A quantum dot of 14 unit cubes in three layers

Layer 1:
· · · · ·
· · · · ·
A · · · ·

Layer 2:
· B · C D
· E F G ·
H I · · ·

Layer 3:
· J · K ·
· L M N ·
· · · · ·

Layers are stacked along z, with x to the right and y up the page. Bound the lowest eigenvalue λ of the continuum −∇² in the union of A to N, with ψ = 0 on its surface. Is the seven-point finite-difference eigenvalue a bound here?

Bounds are rounded outwards (lower ones down, upper ones up). Gaps come from the printed bounds.

Enlarging the dot lowers λ, so the enclosing 5×3×3 box gives λ ≥ π²(1/25 + 1/9 + 1/9) ≥ 2.588. The ball of the same volume 14, with a radius just under 1.4952, lies lower too (Faber–Krahn), so λ ≥ π²/1.4952² ≥ 4.414. Along a wall-to-wall chord of length ℓ, the kinetic energy is at least π²/ℓ² per unit probability. Summed over the axis-parallel chords through a point, 1/ℓ² is 1/9 + 1/9 + 1/4 = 17/36 in E; 1/9 + 1/4 + 1/4 = 11/18 in G, L and N; 1/4 + 1/4 + 1/4 = 3/4 in C; 1/9 + 1/4 + 1 = 49/36 in B, F, I and M; 1/4 + 1/4 + 1 = 3/2 in H, J and K; 1/4 + 1 + 1 = 9/4 in A and D. So λ ≥ 17π²/36 ≥ 4.660.

A plane section, which costs at least its own lowest level (certified separately), can replace two of the chords. Each cube then pays for its section and for the chord normal to it.

normal | sections and their lower bounds | a cheapest cube | λ ≥
x | BEIJL 4.69; CGKN 4.93; AH, FM 12.33; D 19.73 | E: 4.69 + π²/9 | 5.78
y | EFGLMN 3.56; AHI, CDK 9.58; BJ 12.33 | E: 3.56 + π²/9 | 4.65
z | BCDEFGHI 7.57; JKLMN 8.98; A 19.73 | B: 7.57 + π²/4 | 10.03

The inscribed 3×1×2 box EFGLMN gives λ ≤ 49π²/36 ≤ 13.44. A better trial state mixes the normalized ground states of four boxes, each extended by zero: u₁ on EFGLMN (3×1×2, level 13.44), u₂ on BEJL (1×2×2, level 14.81), u₃ on CGKN (1×2×2, level 14.81) and u₄ on BEI (1×3×1, level 20.84). Where they overlap, (∫uᵢuⱼ, ∫∇uᵢ·∇uⱼ) is (0.214, 1.30) for u₁u₂ and u₁u₃; (0.153, 0.718) for u₁u₄; (0.486, 6.54) for u₂u₄. These are rounded to the safe side, and ψ = 10u₁ + 5u₂ + 5u₃ + u₄ has ∫ψ² ≥ 201.72 and ∫|∇ψ|² ≤ 2445.1, so λ ≤ 12.13.

Hersch's method gives each shared face its own number p, and adds p∫ψ² over that face to the energy on one side and −p∫ψ² on the other, which changes nothing in total. Each cube then separates into intervals with these Robin coefficients at their ends (∞ at walls), and λ is at least the lowest cube's level. The table gives each interval's two coefficients and its ground state, with rounded constants and coordinates measured within the cube, and adds up the exact levels, each rounded down.

cube | x ends: ground state | y | z | level ≥
A | (∞, ∞): sin(πx) | (∞, ∞): sin(πy) | (∞, −3): sinh(2.98z) | 9.86 + 9.86 − 8.91 = 10.81
B | (∞, ∞): sin(πx) | (−1.5, ∞): sinh(1.29(1−y)) | (∞, −0.1): sin(1.50z) | 9.86 − 1.66 + 2.26 = 10.46
C | (∞, 3): sin(2.46x) | (−0.7, ∞): sin(0.921(1−y)) | (∞, 0.6): sin(1.88z) | 6.03 + 0.84 + 3.53 = 10.40
D | (−3, ∞): sinh(2.98(1−x)) | (∞, ∞): sin(πy) | (∞, ∞): sin(πz) | −8.91 + 9.86 + 9.86 = 10.81
E | (∞, 1.1): sin(2.06x) | (2.3, 1.5): cos(1.67y − 0.94) | (∞, 0.4): sin(1.79z) | 4.24 + 2.79 + 3.20 = 10.23
F | (−1.1, −0.8): cosh(1.51(1−x) − 0.59) | (∞, ∞): sin(πy) | (∞, 0.1): sin(1.63z) | −2.29 + 9.86 + 2.66 = 10.23
G | (0.8, ∞): sin(1.96(1−x)) | (∞, 0.7): sin(1.92y) | (∞, 0.2): sin(1.69z) | 3.83 + 3.68 + 2.85 = 10.36
H | (∞, −2.4): sinh(2.36x) | (∞, ∞): sin(πy) | (3, ∞): sin(2.46(1−z)) | −5.56 + 9.86 + 6.03 = 10.33
I | (2.4, ∞): sin(2.36(1−x)) | (∞, −2.3): sinh(2.25y) | (∞, ∞): sin(πz) | 5.58 − 5.06 + 9.86 = 10.38
J | (∞, ∞): sin(πx) | (−1.6, ∞): sinh(1.43(1−y)) | (0.1, ∞): sin(1.63(1−z)) | 9.86 − 2.04 + 2.66 = 10.48
K | (∞, ∞): sin(πx) | (−1.2, ∞): sinh(0.790(1−y)) | (−0.6, ∞): sin(1.05(1−z)) | 9.86 − 0.63 + 1.10 = 10.33
L | (∞, 0.8): sin(1.96x) | (∞, 1.6): sin(2.20y) | (−0.4, ∞): sin(1.26(1−z)) | 3.83 + 4.83 + 1.59 = 10.25
M | (−0.8, −0.8): cosh(1.36x − 0.68) | (∞, ∞): sin(πy) | (−0.1, ∞): sin(1.50(1−z)) | −1.84 + 9.86 + 2.26 = 10.28
N | (0.8, ∞): sin(1.96(1−x)) | (∞, 1.2): sin(2.09y) | (−0.2, ∞): sin(1.43(1−z)) | 3.83 + 4.37 + 2.05 = 10.25

Hence λ ≥ 10.23, set by E and F, which beats the planes' 10.03. Subdividing tightens this. Each row below uses the optimal p on its grid for the lower bound, and Rayleigh–Ritz with piecewise triquadratic functions for the upper one. Graded parts grow as 1:3:5 from both ends.

parts per side | numbers p | functions | lower | upper | gap/upper | time
1 | 17 | 35 | 10.31 | 11.57 | 11% | 10 ms
2 equal | 236 | 543 | 10.62 | 11.37 | 6.6% | 50 ms
4 equal | 2288 | 5663 | 10.92 | 11.28 | 3.2% | 0.5 s
4 graded | 2288 | 5663 | 11.01 | 11.26 | 2.2% | 0.5 s
6 graded | 8172 | 20735 | 11.12 | 11.25 | 1.2% | 4.2 s

On a box, the seven-point Laplacian always underestimates λ. On this region it gives, in floating point:

spacing | inner points | eigenvalue | verdict
1/2 | 35 | 10.68 | too low
1/3 | 188 | 11.18 | inside the enclosure
1/4 | 543 | 11.29 | too high
1/6 | 2195 | 11.33 | too high
1/8 | 5663 | 11.32 | too high

It errs on both sides, so it is no bound of either kind.